Proving Temple's hypothesis for ¹A₁′, ³A₁′ and ³E′ in BeH₃⁵⁺ (centred triangle, R = 2.5 bohr)

Two electrons move in the continuum around fixed nuclei: H(1), H(2) and H(3) form an equilateral triangle, at a distance R from Be at its centre, where R = 2.5. In atomic units Ĥ = h₁ + h₂ + 1/r₁₂, with h = −∇²/2 − 4/r_Be − 1/r_H(1) − 1/r_H(2) − 1/r_H(3). Energies omit the nuclear repulsion, 3·4/2.5 + 3·1/4.33 ≈ 5.493. The point group is D3h, with Be at (0, 0, 0), H(1) at (2.50, 0, 0), H(2) at (−1.25, 2.17, 0) and H(3) at (−1.25, −2.17, 0). In each of the sectors ¹A₁′ (totally symmetric), ³A₁′ and ³E′ (transforming like x), the levels are E₀ ≤ E₁ ≤ …, with each multiplet counted once. How much repulsion must a bound on E₁ keep for Temple's inequality to bound E₀?

Bounds are rounded outwards (lower ones and ρ down, upper ones up). Gaps and widths come from the printed numbers, and the gaps are rounded up.

For a normalized ψ of K symmetrized correlated Gaussians, λ = ⟨Ĥ⟩ is an upper bound and r = (Ĥ − λ)ψ is the residual. If λ < ρ ≤ E₁, then (Ĥ − E₀)(Ĥ − ρ) ≥ 0, which gives Temple's E₀ ≥ λ − ‖r‖²/(ρ − λ). Even with half its kinetic energy, h is certified to stay above −19.7. So with T the electrons' kinetic energy and any s > 0, Ĥ + c ≥ (T + s)/2 for c = 39.4 + s/2. Dividing the product by Ĥ + c discounts the residual's short wavelengths, and gives the weighted bound E₀ ≥ λ − μ(ρ + c)/(ρ − λ) for a certified μ ≥ 2⟨r|(T + s)⁻¹|r⟩. Both norms are rounded up far enough to cover the rounding of λ.

The states of h below −1.02 are counted by the eigenvalues above 1 of its Birman–Schwinger kernel. Expanding that in 2024 Sturmians, with a bound on the rest, shows that eigenvalue number 33 is at most 0.975, so there are only 32: 7×a₁′ + 7×e′ + 4×a₂″ + 3×e″ + a₂′. Gaussian orbitals |i⟩ approximate those, and 2×a₁′ + 2×e′ + a₂″ more, marked °, allow for correlation. Bounds on their residuals prove h ≥ Σ eᵢ|i⟩⟨i| − 1.02(1 − P), where P projects on all 39. These are the main ones used below, with their radius about the centre of charge, their mean inverse distance from each kind of centre (which shows where they sit) and their e:

orbital | √⟨r²⟩ | ⟨1/r_Be⟩ | ⟨1/r_H(1)⟩ | e
1a₁′ | 0.433 | 4.00 | 0.40 | −9.205
1e′ | 1.43 | 0.97 | 0.43 | −3.251
2a₁′ | 1.65 | 0.98 | 0.42 | −3.225
2e′ | 2.5 | 0.55 | 0.55 | −2.321
3a₁′ | 2.5 | 0.57 | 0.54 | −2.209
3e′ | 2.6 | 0.53 | 0.37 | −1.923
4a₁′ | 2.7 | 0.53 | 0.32 | −1.801
5a₁′ | 3.0 | 0.40 | 0.37 | −1.547
4e′ | 3.2 | 0.39 | 0.34 | −1.377
5e′ | 3.9 | 0.35 | 0.31 | −1.316
6a₁′ | 4.2 | 0.36 | 0.28 | −1.243
7a₁′ | 4.6 | 0.34 | 0.24 | −1.144
9e′° | 1.8 | 1.88 | 0.41 | −0.216
9a₁′° | 1.6 | 4.16 | 0.40 | 0.217

Without repulsion a configuration has its bare energy, the sum of its e. A state with an electron outside P is only known to lie above −9.205 − 1.02 = −10.225, a ceiling on every bound from these orbitals. Bazley's projection restores part of the repulsion: by Cauchy–Schwarz, 1/r₁₂ is at least the operator that is (Q r₁₂ Q)⁻¹ on a set Q of configurations and 0 elsewhere, so that replacement lowers every level. A bound is set either by an eigenvalue of the matrix inside Q or by something left outside. Q starts from the lowest two configurations. Each later step adds the lowest one outside if that holds the bound down, and otherwise the one that gains most at that step. The first few give a certificate: with their bare energies D on a diagonal and a rounded matrix M ≥ Q r₁₂ Q, completing squares in D + M⁻¹ − x leaves as many negative ones as there are eigenvalues below x. That is done with the exact M⁻¹ and shown rounded, without terms under 0.0005, and rounding M and x can leave it a little below the table's row for the same configurations. The conclusions use each table's last row, and not these short certificates. Each table also shows how far below λ the two bounds on E₀ fall with that ρ, rounded up.

¹A₁′ has 9·10/2 (a₁′⊗a₁′) + 9·10/2 (e′⊗e′) + 5·6/2 (a₂″⊗a₂″) + 3·4/2 (e″⊗e″) + 1·2/2 (a₂′⊗a₂′) = 112 configurations. With K = 128 (77 s), λ = −16.05566056, ‖r‖² = 0.977, s = 10, c = 44.4 and μ = 4.73×10⁻⁷.

added to Q | its bare energy | ρ set by | ρ | ρ − λ | Temple gap | weighted gap
nothing |  | 1a₁′ 2a₁′ | −12.430 | 3.62566056 | 0.270 | 0.00000418
(1a₁′)² | −9.205 − 9.205 = −18.410 | 1a₁′ 2a₁′ | −12.430 | 3.62566056 | 0.270 | 0.00000418
1a₁′ 2a₁′ | −9.205 − 3.225 = −12.430 | Q's matrix | −11.767 | 4.28866056 | 0.228 | 0.00000360
1a₁′ 3a₁′ | −9.205 − 2.209 = −11.414 | Q's matrix | −11.753 | 4.30266056 | 0.228 | 0.00000359
1a₁′ 9a₁′° | −9.205 + 0.217 = −8.988 | Q's matrix | −11.735 | 4.32066056 | 0.227 | 0.00000358
1a₁′ 4a₁′ | −9.205 − 1.801 = −11.006 | Q's matrix | −11.719 | 4.33666056 | 0.226 | 0.00000357
1a₁′ 7a₁′ | −9.205 − 1.144 = −10.349 | Q's matrix | −11.710 | 4.34566056 | 0.225 | 0.00000356
all 112 |  | Q's matrix | −11.669 | 4.38666056 | 0.223 | 0.00000353

Dropping the repulsion already gives ρ > λ. For the first three, with x = −11.754:

rows of M | rows of M⁻¹, to four decimals | diagonal of D + M⁻¹ − x
0.547  −0.156  −0.070 | 1.8996  0.2108  0.0889 | −4.7564
−0.156  1.570  −0.389 | 0.2108  0.6868  0.1165 | 0.0108
−0.070  −0.389  2.419 | 0.0889  0.1165  0.4347 | 0.7747

The quadratic form is about −4.756(v₁ − 0.044v₂ − 0.019v₃)² + 0.776(v₃ + 0.155v₂)² + 0.0014v₂². Outside Q nothing is below 1a₁′ 4a₁′ at −11.006, so E₁ ≥ −11.754, against the table's −11.753.

³A₁′ has 9·8/2 (a₁′⊗a₁′) + 9·8/2 (e′⊗e′) + 5·4/2 (a₂″⊗a₂″) + 3·2/2 (e″⊗e″) = 85 configurations. With K = 128 (69 s), λ = −11.734213, ‖r‖² = 1.19, s = 10, c = 44.4 and μ = 3.13×10⁻⁶.

added to Q | its bare energy | ρ set by | ρ | ρ − λ | Temple gap | weighted gap
nothing |  | 1a₁′ 3a₁′ | −11.414 | 0.320213 | 3.72 | 0.000323
1a₁′ 2a₁′ | −9.205 − 3.225 = −12.430 | 1a₁′ 3a₁′ | −11.414 | 0.320213 | 3.72 | 0.000323
1a₁′ 3a₁′ | −9.205 − 2.209 = −11.414 | 1a₁′ 4a₁′ | −11.006 | 0.728213 | 1.64 | 0.000144
1a₁′ 4a₁′ | −9.205 − 1.801 = −11.006 | Q's matrix | −10.973 | 0.761213 | 1.57 | 0.000138
1a₁′ 6a₁′ | −9.205 − 1.243 = −10.448 | Q's matrix | −10.960 | 0.774213 | 1.54 | 0.000136
1a₁′ 9a₁′° | −9.205 + 0.217 = −8.988 | Q's matrix | −10.944 | 0.790213 | 1.51 | 0.000133
1a₁′ 7a₁′ | −9.205 − 1.144 = −10.349 | Q's matrix | −10.942 | 0.792213 | 1.51 | 0.000133
all 85 |  | Q's matrix | −10.935 | 0.799213 | 1.49 | 0.000132

Dropping the repulsion already gives ρ > λ. For the first three, with x = −10.974:

rows of M | rows of M⁻¹, to four decimals | diagonal of D + M⁻¹ − x
1.592  −0.379  −0.320 | 0.6669  0.0983  0.0762 | −0.7891
−0.379  2.424  0.189 | 0.0983  0.4294  −0.0194 | −0.0106
−0.320  0.189  2.558 | 0.0762  −0.0194  0.4019 | 0.3699

The quadratic form is about −0.789(v₁ − 0.125v₂ − 0.097v₃)² + 0.377(v₃ − 0.026v₂)² + 0.0014v₂². Outside Q nothing is below 1a₁′ 5a₁′ at −10.752, so E₁ ≥ −10.974, against the table's −10.973.

³E′ has 9·9 (a₁′⊗e′) + 9·8/2 (e′⊗e′) + 9·1 (e′⊗a₂′) + 5·3 (a₂″⊗e″) + 3·2/2 (e″⊗e″) = 144 configurations. With K = 128 (64 s), λ = −11.658532, ‖r‖² = 1.16, s = 10, c = 44.4 and μ = 1.24×10⁻⁵.

added to Q | its bare energy | ρ set by | ρ | ρ − λ | Temple gap | weighted gap
nothing |  | 1a₁′ 2e′ | −11.526 | 0.132532 | 8.76 | 0.003076
1a₁′ 1e′ | −9.205 − 3.251 = −12.456 | 1a₁′ 2e′ | −11.526 | 0.132532 | 8.76 | 0.003076
1a₁′ 2e′ | −9.205 − 2.321 = −11.526 | 1a₁′ 3e′ | −11.128 | 0.530532 | 2.19 | 0.000778
1a₁′ 3e′ | −9.205 − 1.923 = −11.128 | Q's matrix | −11.062 | 0.596532 | 1.95 | 0.000693
1a₁′ 5e′ | −9.205 − 1.316 = −10.521 | Q's matrix | −11.049 | 0.609532 | 1.91 | 0.000679
1a₁′ 9e′° | −9.205 − 0.216 = −9.421 | Q's matrix | −11.036 | 0.622532 | 1.87 | 0.000665
1a₁′ 4e′ | −9.205 − 1.377 = −10.582 | Q's matrix | −11.032 | 0.626532 | 1.86 | 0.000661
all 144 |  | Q's matrix | −11.018 | 0.640532 | 1.82 | 0.000647

Dropping the repulsion already gives ρ > λ. For the first three, with x = −11.062:

rows of M | rows of M⁻¹, to four decimals | diagonal of D + M⁻¹ − x
1.393  −0.366  −0.330 | 0.7717  0.1156  0.0990 | −0.6223
−0.366  2.350  0.108 | 0.1156  0.4437  −0.0040 | −0.0203
−0.330  0.108  2.446 | 0.0990  −0.0040  0.4224 | 0.3564

The quadratic form is about −0.622(v₁ − 0.186v₂ − 0.159v₃)² + 0.372(v₃ + 0.039v₂)² + 0.0007v₂². Outside Q nothing is below 1a₁′ 4e′ at −10.582, so E₁ ≥ −11.062.

Below, E₀ is enclosed by λ and the smallest gap. Separate Ritz calculations bound E₁ from above. The width of E₀'s enclosure is given relative to the ionization energy (the ion's ground energy, from a separate trial function, less this level's upper bound: −9.200 + 16.055 = 6.855 for ¹A₁′, −9.200 + 11.734 = 2.534 for ³A₁′, −9.200 + 11.658 = 2.458 for ³E′).

sector | leading configurations of E₀ → E₁ (uncertified) | E₀ | width | E₁ | E₁ − E₀
¹A₁′ | (1a₁′)² (98%) → 1a₁′ 2a₁′ (88%) | [−16.05566409, −16.05566056] | 0.000051% | [−11.669, −11.623] | [4.386, 4.433]
³A₁′ | 1a₁′ 2a₁′ (96%) → 1a₁′ 3a₁′ (94%) | [−11.734345, −11.734213] | 0.0052% | [−10.935, −10.910] | [0.799, 0.825]
³E′ | 1a₁′ 1e′ (92%) → 1a₁′ 2e′ (90%) | [−11.659179, −11.658532] | 0.026% | [−11.018, −10.991] | [0.640, 0.669]

The second Ritz value of ψ's Gaussians, −11.561 in ¹A₁′, −10.903 in ³A₁′ and −10.966 in ³E′, is above E₁ and would be a false ρ. The lowest triplet is ³A₁′, as the same methods give ³E′ ≥ −11.659179, ³A₂″ ≥ −11.499, ³E″ ≥ −10.674 and at least −10.341 in every other sector.